SU(4) electrons at fillings 1/5, 4/5 and 5/2 of the n = 2 Landau level, with softened Coulomb repulsion

Electrons with four degenerate flavours on the infinite plane are confined to the n = 2 Landau level, with ν particles per flux quantum. Lengths are in magnetic lengths ℓ, and energies in e²/ℓ. The Coulomb law is softened over a length 1.5. The pair potential is v(r) = 1/√(r² + 2.25), with transform v̂(k) = 2π exp(−1.5k)/k. The level's form factor is F = 1 − x + (1/8)x², with x = k². We bound ε, the least interaction energy per particle less the uniform mean field, over all flavour states, in this projected model.

Bounds are rounded outwards: lower ones and their terms down, and upper ones (the trial states' energies) up. Gaps and percentages come from the printed numbers.

The guiding centres Rⱼ have a structure factor s = ⟨|Σⱼ exp(ik·Rⱼ)|²⟩/N ≥ 0, averaged over angles and without the mean density's peak. Write x = k² and [f] = ∫s f exp(−x/2) dx. A particle has on average aₘ = 2ν − 2(−1)ᵐ + [Lₘ] ≥ 0 partners of relative angular momentum m, with Laguerre's Lₘ(x). Swapping a pair's flavours gives −(−1)ᵐ, so the SU(4) generators' structure factor, also nonnegative, has moments [Lₘ]′ = 15/2 − (5/4)aₘ for even m and −15/2 + (3/4)aₘ for odd m. Pairs of holes can't be negative in number either, so aₘ ≥ 20 − 40/ν for odd m and 12 − 24/ν for even m. With U = (1 − x + (1/8)x²)² v̂/(4π), ε = ε₀ + [U]/2, where ε₀ = −½∫U exp(−x/2) dx = −0.174203, rounded down. Since s ≥ 0, any W ≤ U has [W] ≤ [U], and any Y ≥ 0 has [Y] ≥ 0. A certificate is a W whose moment the constraints bound from below. Interval arithmetic proves each inequality for all x > 0.

ν = 1/5.
W = 0.0050475L₀ + 0.00153575L₂ + 0.00271625L₃ + 0.00288675L₄ + 0.002012L₅ + 0.00095L₆ + 0.000315L₇ = 0.01546325 − 0.04073225x + 0.06799x²/2 − 0.06440825x³/6 + 0.03822175x⁴/24 − 0.014327x⁵/120 + 0.003155x⁶/720 − 0.000315x⁷/5040 ≤ U
Y = 0.000002L₀ + 0.000001L₂ − 0.000001L₃ + 0.000001L₄ = 0.000003 − 0.000003x + 0.000004x²/2 − 0.000003x³/6 + 0.000001x⁴/24 ≥ 0

x | 0.5 | 1.2 | 1.9 | 4.6 | 6.6 | 10.4 | 15
U | 0.06909 | 0.00004 | 0.00924 | 0.00852 | 0.00010 | 0.02086 | 0.07725
W | 0.00235 | 0.00001 | 0.00516 | 0.00851 | −0.00396 | 0.02079 | 0.01905
Y | 2×10⁻⁶ | 2×10⁻⁶ | 2×10⁻⁶ | 2×10⁻⁶ | 0.00001 | 0.00011 | 0.00083

So [W] − [Y]′ = 0.010716 − 0.0309265ν + 0.00505a₀ + 0.001537a₂ + 0.002717a₃ + 0.002888a₄ + 0.002012a₅ + 0.00095a₆ + 0.000315a₇, and ε ≥ −0.17421 + 0.00226 = −0.17195.

ν = 4/5. No short certificate was found that gains much.

ν = 5/2. No short certificate was found that gains much.

Upper bounds come from Hartree–Fock states with full flavours and one partly filled. Uniform occupation f of a flavour gives its particles fε₀.

State | ν = 1/5 | ν = 4/5 | ν = 5/2
uniform occupation | −0.0348 | −0.13936 | −0.15678
stripes | −0.1486 (period 6.6) | −0.16782 (period 6.6) | −0.17205 (period 6.2)
triangular Wigner crystal | −0.1618 | −0.17110 (of holes) | −0.17183
triangular crystal of 2-particle bubbles | −0.1564 | −0.16975 (of holes) | −0.17202
triangular crystal of 3-particle bubbles | −0.1320 | −0.16365 (of holes) | −0.17238
triangular crystal of 4-particle bubbles | – | – | −0.17226

Optimized lower bounds follow, first from the pair constraints up to a given m, and last with one group of them left out.

Constraints | ν = 1/5 | ν = 4/5 | ν = 5/2 | Time
s ≥ 0 alone | −0.1743 | −0.17421 | −0.17421 | –
m ≤ 1 | −0.1743 | −0.17421 | −0.17421 | 0.1 s
m ≤ 3 | −0.1743 | −0.17421 | −0.17421 | 0.1 s
m ≤ 5 | −0.1731 | −0.17420 | −0.17421 | 0.1 s
m ≤ 7 | −0.1720 | −0.17419 | −0.17421 | 0.2 s
m ≤ 11 | −0.1718 | −0.17419 | −0.17421 | 0.2 s
m ≤ 15 | −0.1718 | −0.17419 | −0.17421 | 0.3 s
m ≤ 19 | −0.1718 | −0.17419 | −0.17421 | 0.4 s
m ≤ 19 without aₘ ≥ 0 | −0.1743 | −0.17421 | −0.17421 | –
m ≤ 19 without the flavour channel | −0.1718 | −0.17419 | −0.17421 | –
m ≤ 19 without hole pairs | – | – | −0.17421 | –

With gaps relative to the best trial energy:
At ν = 1/5, −0.1718 ≤ ε ≤ −0.1618 (6.2%); at maximal polarization, the pair constraints of the one partly filled flavour give ε ≥ −0.1717.
At ν = 4/5, −0.17419 ≤ ε ≤ −0.17110 (1.8%); at maximal polarization, the pair constraints of the one partly filled flavour give ε ≥ −0.17356.
At ν = 5/2, −0.17421 ≤ ε ≤ −0.17238 (1.1%); at maximal polarization, the pair constraints of the one partly filled flavour give ε ≥ −0.17418.

The first amplitudes at the relaxations' optima are uncertified, and 0 means under 0.0005. They're left out for ν = 4/5 and ν = 5/2.

m | 0 | 1 | 2 | 3 | 4 | 5 | 6 | 7
pseudopotential Vₘ | 0.325 | 0.290 | 0.268 | 0.249 | 0.232 | 0.215 | 0.200 | 0.187
ν = 1/5: aₘ with pair constraints | 0 | 0.25 | 0 | 0 | 0 | 0 | 0 | 0
in the best trial state | 0 | 0.01 | 0 | 0.17 | 0 | 0.71 | 0 | 1.38